A ground-state bootstrap for a spin-½ chain with XZ, X and Z terms

Each site n ∈ ℤ has a spin ½, with Pauli matrices Xₙ, Yₙ, Zₙ, and

H = Σₙ [XₙZₙ₊₁ − Xₙ − 0.5 Zₙ].

Without a trial state, bound ⟨ZₙXₙ₊₂⟩ and the energy per site, e, in every translation-invariant ground state.

Bounds are rounded outwards (lower ones down, upper ones up). Widths and percentages come from the printed bounds.

A ground state is stationary and no local operator A can lower its energy, so ⟨[H, A]⟩ = 0 and ⟨A†[H, A]⟩ ≥ 0. Here

[H, Xₙ] = 2i(−0.5Yₙ + Xₙ₋₁Yₙ),
[H, Yₙ] = 2i(0.5Xₙ − Zₙ − Xₙ₋₁Xₙ + ZₙZₙ₊₁),
[H, Zₙ] = 2i(Yₙ − YₙZₙ₊₁).

A semidefinite program over locally translation-invariant density matrices on three spins gives only ⟨ZₙXₙ₊₂⟩ ≥ −1. Each line adds one equation, or the real part of one inequality, rescaled and with its strings translated to the origin. It was picked for its gain and brevity, from up to 12 violated ones tried at that step. Its value at the previous optimum and the program's new bound follow.
- A = 2Y₂ + 2iZ₂ + iX₁X₂: ⟨12X₁ + 11Z₁ − X₁X₂ − 16X₁Z₂ + Y₁Y₂ − 2X₁Y₂Y₃ + 2X₁Z₂Z₃⟩ ≥ 12 (was 0.00), and now ⟨ZₙXₙ₊₂⟩ ≥ −0.582.
- A = Y₁X₂: ⟨X₁X₂ − Y₁Y₂ − 2Z₁X₂ − 2X₁X₂X₃⟩ = 0 (was 0.64), and now ⟨ZₙXₙ₊₂⟩ ≥ −0.533.
- A = Z₁Y₂: ⟨2Y₁Y₂ + Z₁X₂ − 2Z₁Z₂ + 2Z₁Z₂Z₃⟩ = 0 (was 0.78), and now ⟨ZₙXₙ₊₂⟩ ≥ −0.499.
- A = Y₁X₂ + iZ₁X₂: ⟨4X₁ + 3Z₁ − 4X₁Z₂⟩ ≥ 4 (was 3.82), and now ⟨ZₙXₙ₊₂⟩ ≥ −0.481.

Starting afresh from ⟨ZₙXₙ₊₂⟩ ≤ 1:
- A = 2Y₂ + 2iZ₂ + iX₁X₂: ⟨12X₁ + 11Z₁ − X₁X₂ − 16X₁Z₂ + Y₁Y₂ − 2X₁Y₂Y₃ + 2X₁Z₂Z₃⟩ ≥ 12 (was 0.00), and now ⟨ZₙXₙ₊₂⟩ ≤ 0.693.
- A = Y₁X₂ + iZ₁X₂: ⟨4X₁ + 3Z₁ − 4X₁Z₂⟩ ≥ 4 (was 3.51), and now ⟨ZₙXₙ₊₂⟩ ≤ 0.121.
- A = Y₁: ⟨X₁ − 2Z₁ − 2X₁X₂ + 2Z₁Z₂⟩ = 0 (was −0.45), and now ⟨ZₙXₙ₊₂⟩ ≤ 0.033.
- A = Y₁Z₂: ⟨2Z₁ + X₁Z₂ + 2Y₁Y₂ − 2Z₁Z₂ − 2X₁X₂Z₃ − 2Y₁Y₂Z₃⟩ = 0 (was 0.40), and now ⟨ZₙXₙ₊₂⟩ ≤ −0.017.

Starting afresh from e ≤ 1.625:
- A = X₁Z₂ + 2Y₁Y₂ + 2iY₁Z₂: ⟨46X₁ + 37Z₁ − 16X₁X₂ − 44X₁Z₂ − 16Z₁X₂ − 8X₁X₃ − 8Z₁Z₃ + 16X₁Z₂X₃ + 8Z₁X₂Z₃⟩ ≥ 20 (was −121.12), and now e ≤ 0.191.
- A = Y₁ + 2Y₁X₂ + iZ₁X₂: ⟨4X₁ + 5Z₁ + 4X₁X₂ − 8X₁Z₂ + 2Z₁X₂ − 4X₁Z₂X₃⟩ ≥ 4 (was −5.41), and now e ≤ −0.241.
- A = Z₁ + 2iY₁X₂ − 2Z₁X₂: ⟨13X₁ + 6Z₁ − 4X₁X₂ − 9X₁Z₂⟩ ≥ 8 (was 0.02), and now e ≤ −0.575.

The state may be averaged over complex conjugation and over the Pauli strings that commute with H, which settles many equations. With the remaining ones that fit the window (for single strings A within it), and the inequalities of all A on k adjacent spins, the bounds are as follows. Widths are those of e, relative to the estimate |e| ≈ 1.11747 from the trial state below.

spins | k | equations | ⟨ZₙXₙ₊₂⟩ | e | width / |e| | time
3 | 2 | 7 | −0.413 to −0.271 | −1.122 to −1.078 | 3.9% | 0.09 s
4 | 3 | 28 | −0.3219 to −0.3174 | −1.11754 to −1.11733 | 0.019% | 0.7 s
5 | 3 | 121 | −0.32145 to −0.32089 | −1.11754 to −1.11746 | 0.0072% | 2 s
6 | 3 | 496 | −0.32145 to −0.32108 | −1.11749 to −1.11747 | 0.0018% | 38 s

A matrix-product state of bond dimension 8 has ⟨ZₙXₙ₊₂⟩ = −0.3211 and proves e ≤ −1.11747. On five spins:

conditions | ⟨ZₙXₙ₊₂⟩
equations only | −0.511 to 0.530
equations, k = 1 | −0.341 to 0.399
equations, k = 2 | −0.3217 to −0.3129
equations, k = 3 | −0.32145 to −0.32089
e ≤ −1.11747 only | −0.327 to −0.315
equations, k = 3, e ≤ −1.11747 | −0.32145 to −0.32089

The interval from commutators, of width 0.00056, is 21 times narrower than the one from the trial energy, of width 0.012. Without a trial state, the best bounds are −0.32145 ≤ ⟨ZₙXₙ₊₂⟩ ≤ −0.32108 and −1.11749 ≤ e ≤ −1.11747. They come from the first table's row for six spins. The programs' certificates are not printed.